The dipole moment μ_z of HBCl⁺ from density matrices under an energy cap

HBCl⁺ is linear, in the order H–B–Cl along z. It has B–H = 1.19 Å and B–Cl = 1.60 Å. Ĥ is the Coulomb Hamiltonian of 10 electrons (12 more are frozen) in 9 orbitals: 5σ² 6σ² 7σ² 2π⁴ of Hartree–Fock (RHF) in cc-pVDZ, and the 4 virtual combinations closest to the STO-3G space. Its rounded integrals define a finite-basis problem, not the continuum one. Energies are in mEh, with totals counted from E(RHF) = −484.468 Eh. The Fock levels are 5σ −1457 (79% on Cl), 6σ −973 (45% on Cl), 7σ −893 (40% on B), 2π −797 (87% on Cl), 3π −125 (88% on B), 8σ 76 (52% on B) and 9σ 497 (50% on B). Percentages are uncertified weights of orbitals on atoms and, below, of vectors in excitations i → a of the RHF determinant (only the largest are listed).

ψ is the lowest of 1436 ¹A₁ states (in C₂v), and A is the dipole moment μ_z, Σqz over all charges q, about the centre of nuclear charge (in D). Operators are projected on these states. Enclose ⟨A⟩ in ψ by semidefinite programs over the 570 elements of the one- and two-electron density matrices, given the electron number N, the spin S and an upper bound U on the energy. Bounds are rounded outwards. Widths are taken from the printed bounds; other table entries, intermediate steps and diagnostics use unrounded values.

The one-electron matrix of A has the rounded eigenvalues −4.66, −2.05 (×2), −0.38, 3.58, 5.43 (×2), 7.38, 11.68, and the frozen electrons add −11.67. Filling the unrounded ones from either end with 5 pairs gives A₋ = −22.9 ≤ A ≤ A₊ = 55.4. Shell by shell, RHF gives −11.670 (frozen electrons) − 2×0.839 (5σ) + 2×2.644 (6σ) + 2×4.601 (7σ) − 4×1.228 (2π) ≈ −3.77. Every state has ⟨O†O⟩ ≥ 0 for O ~ aa (D), a†a† (Q) and a†a (G), and ⟨O†O + OO†⟩ ≥ 0 for aaa (T1) and a†aa (T2). For O ~ a†a that keep its spin and spatial symmetry, the eigenstate ψ also obeys 12 Brillouin equations ⟨[Ĥ, O]⟩ = 0 (B) and, being the lowest, stability, ⟨[O†, [Ĥ, O]]⟩ ≥ 0 (St). So ⟨A⟩ lies between the extremes of A over all density matrices that pass these tests and have ⟨Ĥ⟩ ≤ U; no gap is needed. With U = −62.44, from full CI, verified dual solutions give these intervals, whose widths are in units of 0.797, the distance from RHF's −3.770 to the uncertified true −2.973:
conditions | largest block | seconds | energy ≥ | ⟨A⟩ | width
D and occupations ≤ 2 | 21 | 0.41 | −4284 | [−22.9, 33.6] | 71
DQ | 21 | 0.47 | −351 | [−7.4, 12.7] | 25
DQG | 33 | 0.95 | −73 | [−4.5, −1.2] | 4.1
DQG + B | 33 | 1.0 | −73 | [−3.4, −2.2] | 1.5
DQG + T1 + T2 | 245 | 38 | −62.77 | [−3.25, −2.68] | 0.72
DQG + T1 + T2 + B | 245 | 34 | −62.77 | [−3.07, −2.86] | 0.26

B removes 64% of the DQG width. It cannot raise the energy bound, since the relaxed set is closed under orbital rotations. T1 and T2 take the distance from that bound to U from 10.56 to 0.33, for which a square-root law predicts a width of 3.3×√(0.33/10.56) ≈ 0.58; it is 0.57. Keeping occupations between 0 and 2, DQG + B gives [−3.8, −2.0] without D, [−3.6, −1.7] without Q and [−4.2, 11.9] without G.

On states of this N and S, with the squares O†O sorted by O's spin, the DQG certificates read, with rounded multipliers, A + 4.5 ⪰ 0.0743(U − Ĥ) + squares, whose mean in ψ includes 56% from singlet G, 17% from triplet G and 13% from singlet D; and −1.2 − A ⪰ 0.0786(U − Ĥ) + squares, whose mean in ψ includes 66% from singlet G, 14% from triplet G and 9.9% from singlet Q. DQG's extreme one-electron density matrices (uncertified) differ most in:
element | of A | at the minimum | in ψ | at the maximum
2π–3π | 2.35 | −0.020 | 0.063 | 0.153
7σ–8σ | 3.09 | −0.097 | −0.013 | 0.058
6σ–9σ | 1.65 | −0.029 | 0.0003 | 0.025
7σ–9σ | 0.08 | 0.008 | 0.021 | 0.049
The minimum has |⟨[Ĥ, O]⟩| = 160 for the rotation of 7σ into 8σ, and a violated doublet T2 condition, led by a†(6σ) a(6σ) a(3π). The maximum has |⟨[Ĥ, O]⟩| = 160 for the rotation of 7σ into 8σ, and a violated doublet T2 condition, led by a†(6σ) a(7σ) a(8σ).

Looser caps give these intervals, beside the extremes over genuine states under the same cap:
cap U | all ¹A₁ states (uncertified) | DQG | DQG + B | DQG + B + St
none | – | [−22.9, 55.4] | [−17.5, 54.9] | [−10.9, 27.2]
0 (RHF) | [−6.7, 1.0] | [−6.9, 1.5] | [−4.4, −0.8] | [−4.4, −0.8]
−58.4 (CISD) | [−4.0, −2.0] | [−4.7, −0.9] | [−3.5, −2.0] | [−3.5, −2.0]
−62.44 (full CI) | [−3.000, −2.947] | [−4.5, −1.2] | [−3.4, −2.2] | [−3.4, −2.2]

Under the RHF and CISD caps, DQG + B gives a narrower interval than perfect knowledge of which density matrices belong to states would. With no cap, B and St leave 49% of DQG's interval, and B alone 92%. The RHF value, −3.7696, is first excluded by DQG + B, and DQG + T1 + T2 + B proves that correlation in this space raises ⟨A⟩ by 0.69 to 0.91 D. ⟨A⟩ is negative, as DQG is the first to prove.